Weighted cluster bounds for the ionic Hubbard model on a chain with four-rings, pentagons and four sites per cell at n = 1/2

Spin-½ electrons move on an infinite one-dimensional lattice with sites A, B, C and D in each cell. Each cell's bonds, with the far end's cell offset in brackets, are of five types:
  α: A–B, A–D(1)
  β: A–C
  γ: B–D
  δ: A–A(1)
  ζ: D–B(1)
Coordination numbers are 5 for A, 3 for B and D, and 1 for C.

  H = −Σ_bonds t T_ij + Σ_sites [U d_i + ε n_i],

with T_ij = Σ_σ (c†_iσ c_jσ + h.c.), n_i = n_i↑ + n_i↓ and d_i = n_i↑ n_i↓. Here t = 1 and U = 3; ε = −2 on A; ε = 2 on B, C and D. There are n = 1/2 electrons per site, or 2 per cell, and e is the ground-state energy per site. How well do clusters of 2 to 8 sites, and stars, bound e from below?

Bounds are rounded outwards (lower ones down, upper ones up), and levels are rounded down unless marked “about”; a tiny safety margin can shift even round values. Unless stated otherwise, gaps and percentages come from the printed numbers.

Single bonds. Sharing each site's terms equally among its bonds writes H − μ Σ n_i, with μ = −1, as a sum of two-site operators h.
  α, 2 per cell (1 = A, 2 = B): h = −T_12 + 0.6 d_1 + d_2 − 0.2 n_1 + n_2. With N = 0 to 4 electrons the lowest levels are 0, 0.4 − 0.2√34 ≥ −0.7662, −1.1561, 2 − 0.2√41 ≥ 0.7193 and 3.2.
  β, 1 per cell (1 = A, 2 = C): h = −T_12 + 0.6 d_1 + 3 d_2 − 0.2 n_1 + 3 n_2. The levels are 0, 1.4 − 0.2√89 ≥ −0.4868, −0.4568, 6 − 0.2√221 ≥ 3.0267 and 9.2.
  γ, 1 per cell (1 = B, 2 = D): h = −T_12 + (d_1 + d_2) + (n_1 + n_2). The levels are 0, 0, 2.5 − 0.5√17 ≥ 0.4384, 3 and 6.
  δ, 1 per cell (1 = A, 2 = A): h = −T_12 + 0.6(d_1 + d_2) − 0.2(n_1 + n_2). The levels are 0, −1.2, −0.1 − 0.1√409 ≥ −2.1224, −1 and 0.4.
  ζ, 1 per cell (1 = D, 2 = B): the same h as γ.
A cell has ⟨Σ n_i⟩ = 2, so e ≥ [2 × (−1.1561) − 0.4868 + 0 − 2.1224 + 0 − 1 × 2]/4 ≥ −1.7304.

Stars. Give each site its own terms, with μ = 0.5, and half of each of its bonds. Its neighbours then enter through a single orbital 2, with hopping ½√(Σt²).
  A: Σt² = 5 × 1², so h = −√1.25 T_12 + 3 d_1 − 2.5 n_1, with lowest levels 0, −1.25 − 0.75√5 ≥ −2.9271, −4.2192, −2.25 − 0.25√21 ≥ −3.3957 and −2 for N = 0 to 4.
  B and D: Σt² = 3 × 1², so h = −√0.75 T_12 + 3 d_1 + 1.5 n_1, with lowest levels 0, 0.75 − 0.25√21 ≥ −0.3957, −0.7426, 3.75 − 0.25√93 ≥ 1.3390 and 6 for N = 0 to 4.
  C: Σt² = 1², so h = −0.5 T_12 + 3 d_1 + 1.5 n_1, with lowest levels 0, 0.75 − 0.25√13 ≥ −0.1514, −0.2920, 3.75 − 0.25√85 ≥ 1.4451 and 6 for N = 0 to 4.
So e ≥ [−4.2192 + 2 × (−0.7426) − 0.2920 + 0.5 × 2]/4 = −1.2491.

Upper bounds come from trial states. Uncorrelated sites, filled at random so as to minimize just the on-site terms, have energy −0.25. A Hartree–Fock state with no appreciable local spins and about equal densities on equivalent sites gives e ≤ −0.8666. Matrix-product states of bond dimension 16, 40 and 100 give e ≤ −0.8835, −0.8894 and −0.8903. A gap is the distance from a lower bound to −0.8903, relative to the energy −0.25 + 0.8903 = 0.6403 gained over the uncorrelated sites.

Anderson's clusters. Averaging a ground state over the lattice's symmetries keeps its energy and gives equivalent terms equal means. The equivalent sites are B ~ D. So if a cluster operator h has the same total coefficient, for each type of term, as one cell of H − μ Σ n_i, then 4e − 2μ = ⟨h⟩, which is at least the lowest level λ of h over all sectors of particle number and Sᶻ. Each bound has its own best μ, and a cluster's means refer to a mixture of the lowest states of h with the right density. Several clusters (I, II, …) may share h, and then their λ add. In equal sharing, each of them counts once for every symmetric copy that it has per cell. The table gives the lower bound on e when each total is shared equally, and when the shares are optimized. Sites are named by position, so B1 is site B of cell 1.
row | sites | shape | bonds | largest sector | equal weights | optimized | gap | seconds
(a) | A0 B0 D0; A0 C0 A1; B0 D0 B1 | path; path; path | 1α 1γ; 1β 1δ; 1γ 1ζ | 9 | −1.7853 | −1.5241 | 99% | 0.2
(b) | A0 B0 C0; B0 D0 B1; A0 C0 A1 | path; path; path | 1α 1β; 1γ 1ζ; 1β 1δ | 9 | −1.7419 | −1.5302 | 99.9% | 0.2
(c) | A0 A1 B1 D1; A0 C0 D1 B2 | 4-ring; path | 2α 1γ 1δ; 1α 1β 1ζ | 36 | −1.3998 | −1.1858 | 46% | 0.2
(d) | A0 B1 D1 B2; A0 C0 A1 C1 | star; path | 1α 1γ 1ζ; 2β 1δ | 36 | −1.5821 | −1.3817 | 77% | 0.2
(e) | A0 C0 A1 B1 D1; A0 B0 D0 B1 D1 | 4-ring, one dangling site; 5-ring | 2α 1β 1γ 1δ; 2α 2γ 1ζ | 100 | −1.3133 | −1.1326 | 38% | 0.5
(f) | A0 C0 B1 D1 B2; A0 D0 A1 B1 D1 | tree; 4-ring, one dangling site | 1α 1β 1γ 1ζ; 2α 1γ 1δ 1ζ | 100 | −1.2803 | −1.1459 | 40% | 0.6
(g) | A0 C0 D0 A1 B1 D1 | 4-ring, two dangling sites | 2α 1β 1γ 1δ 1ζ | 400 | −1.1330 | −1.0928 | 32% | 0.4
(h) | A0 B0 C0 D0 A1 B1 D1 | 4-ring, two 5-rings, one dangling site | 3α 1β 2γ 1δ 1ζ | 1225 | −1.0767 | −1.0109 | 19% | 1
(i) | A0 C0 D0 A1 B1 D1 B2 | 4-ring, three dangling sites | 2α 1β 1γ 1δ 2ζ | 1225 | −1.1460 | −1.0714 | 28% | 1
(j) | A0 A1 B1 C1 D1 A2 B2 D2 | two 4-rings, four 5-rings, one dangling site | 4α 1β 2γ 2δ 1ζ | 4900 | −1.0378 | −0.9538 | 9.9% | 7
With equal weights (i) loses to some smaller cluster. Optimized, (h) with 7 sites beats every equal-weight row.

Number the sites as listed, from 1. Row (a) has bonds α 12, γ 23 in I, β 12, δ 13 in II and γ 12, ζ 23 in III. Its optimized weights, at μ = −0.68, round to
  h on I = −2 T_12 − 0.54 T_23 + 1.32 d_1 + 4 d_2 − 0.18 d_3 + 0.71 n_1 + 2.52 n_2 + 0.52 n_3.
  h on II = −T_12 − T_13 + 1.8 d_1 − 0.12 d_3 + 3 d_2 − 1.37 n_1 − 0.66 n_3 + 2.68 n_2.
  h on III = −0.46 T_12 − T_23 + 0.45 d_1 + 1.16 d_2 + 0.57 d_3 + 0.32 n_1 + 1.18 n_2 + 0.82 n_3.
With 0, 1, 2, … electrons the lowest levels are about 0.00, −0.656, −0.659, −0.11, 0.49, 5.32, 12.64 on I; 0.00, −2.22, −3.876, −3.73, −3.16, 0.11, 5.98 on II; 0.00, −0.203, −0.201, 0.41, 1.26, 3.78, 6.82 on III. The proved minima give e ≥ [−0.6587 − 3.8757 − 0.2027 − 0.68 × 2]/4 ≥ −1.5243. A separate certificate, not shown, has less rounded coefficients, and its own minima over all particle numbers give −1.5241.

Row (e) has bonds α 15 34, β 12, γ 45, δ 13 in I and α 12 15, γ 23 45, ζ 34 in II. Its optimized weights, at μ = 0.45, round to
  h on I = −1.46 T_15 − 0.54 T_34 − T_12 − T_45 − T_13 + 2.57 d_1 + 0.43 d_3 + 1.8 d_4 + 4.2 d_5 + 3 d_2 − 1.66 n_1 − 0.79 n_3 + 0.09 n_4 + 1.01 n_5 + 1.55 n_2.
  h on II = −T_34 + 2(n_3 + n_4)/2.
The levels are about 0.00, −3.00, −5.20, −5.430, −5.433, −5.26, −4.24, −2.00, 1.49, 6.42, 12.40 on I; 0.000, 0.000, 0.000, 0.000, 0.000, 0.000, 0.000, 0.000, 0.000, 2.00, 4.00 on II. The proved minima give e ≥ [−5.4332 − 0.0001 + 0.45 × 2]/4 ≥ −1.1334. A separate certificate with less rounded coefficients gives −1.1326.

Row (g) has bonds α 16 45, β 12, γ 56, δ 14, ζ 35. Its optimized weights, at μ = 0.38, round to
  h = −0.85 T_16 − 1.15 T_45 − T_12 − T_56 − T_14 − T_35 + 1.91 d_1 + 1.09 d_4 + 0.26 d_3 + 3.75 d_5 + 1.99 d_6 + 3 d_2 − 1.33 n_1 − 1.05 n_4 + 0.66 n_3 + 2.12 n_5 + 0.46 n_6 + 1.62 n_2.
The levels are about 0.00, −2.68, −4.87, −5.133, −5.130, −4.85, −4.34, −3.21, −1.39, 1.27, 5.51, 10.43, 16.96. The proved minimum gives e ≥ [−5.1330 + 0.38 × 2]/4 ≥ −1.0933. A separate certificate with less rounded coefficients gives −1.0928.

Row (h) has bonds α 12 17 56, β 13, γ 24 67, δ 15, ζ 46. In its certificate, at μ = 0.51, h is the sum over rows of the coefficient times the average of the operators.
operators | equal share | mean at equal shares (uncertified) | optimized coefficient, rounded
T_ij on α bonds, total −2:
  T_12 | 1/3 | 0.80 | −0.66
  T_17 | 1/3 | 0.76 | −0.65
  T_56 | 1/3 | 1.12 | −0.69
T_ij on γ bonds, total −1:
  T_24 | 1/2 | −0.04 | −0.45
  T_67 | 1/2 | 0.07 | −0.55
d_i on A, total 3:
  d_1 | 1/2 | 0.43 | 2.65
  d_5 | 1/2 | 0.21 | 0.35
d_i on B and D, total 6:
  d_2 | 1/4 | 0.002 | 1.74
  d_4 | 1/4 | 0.003 | 0.1
  d_6 | 1/4 | 0.04 | 1.95
  d_7 | 1/4 | 0.002 | 2.21
n_i on A, total −2.51:
  n_1 | 1/2 | 1.35 | −2.07
  n_5 | 1/2 | 1.09 | −0.44
n_i on B and D, total 2.98:
  n_2 | 1/4 | 0.13 | 0.36
  n_4 | 1/4 | 0.37 | 0.92
  n_6 | 1/4 | 0.57 | 1.57
  n_7 | 1/4 | 0.12 | 0.13
The terms that leave no choice add −T_13 − T_15 − T_46 + 3 d_3 + 1.49 n_3.
The levels are about 0.00, −2.99, −4.93, −5.064, −5.063, −4.99, −4.82, −4.37, −3.17, −1.34, 0.82, 3.71, 6.98, 11.15, 15.92. The proved minimum gives e ≥ [−5.0640 + 0.51 × 2]/4 = −1.0110. A separate certificate with less rounded coefficients gives −1.0109. Equal weights let ⟨n_6⟩ exceed ⟨n_7⟩ by 0.45, and the optimum brings both to about 0.31.

Reweighting (h) gains 0.0658, or 35% of its gap at equal weights. By the unrounded bounds of separate runs, reweighting only n_i gives 81% of that gain, only d_i gives 31% and only T_ij gives 9%. Reweighting all but n_i gives 34%, all but d_i gives 86% and all but T_ij gives 99%.

The gap 0.1206 of (h) splits among the terms of H by the difference of their uncertified means:
term | coefficient per site | mean in the bound | in the best trial state | part of the gap
T_ij on α bonds | −0.5 | 0.8219 | 0.9748 | −0.076
T_ij on β bonds | −0.25 | 0.8103 | 0.9582 | −0.037
T_ij on γ bonds | −0.25 | 0.2205 | 0.0466 | 0.043
T_ij on δ bonds | −0.25 | 0.8971 | 0.2426 | 0.164
T_ij on ζ bonds | −0.25 | 0.5544 | 0.1937 | 0.090
d_i on A | 0.75 | 0.3225 | 0.4367 | 0.086
d_i on B and D | 1.5 | 0.0054 | 0.0039 | −0.002
d_i on C | 0.75 | 0.0022 | 0.0035 | 0.001
n_i on A | −0.5 | 1.2310 | 1.3786 | −0.074
n_i on B and D | 1 | 0.3073 | 0.2112 | −0.096
n_i on C | 0.5 | 0.1545 | 0.1990 | 0.022

Result: −0.9538 ≤ e ≤ −0.8903, a gap of 9.9%. The lower bound comes from row (j), by a separate certificate that is not shown. The best mean-field energy found, −0.8666, is too high by 0.0237 to 0.0872.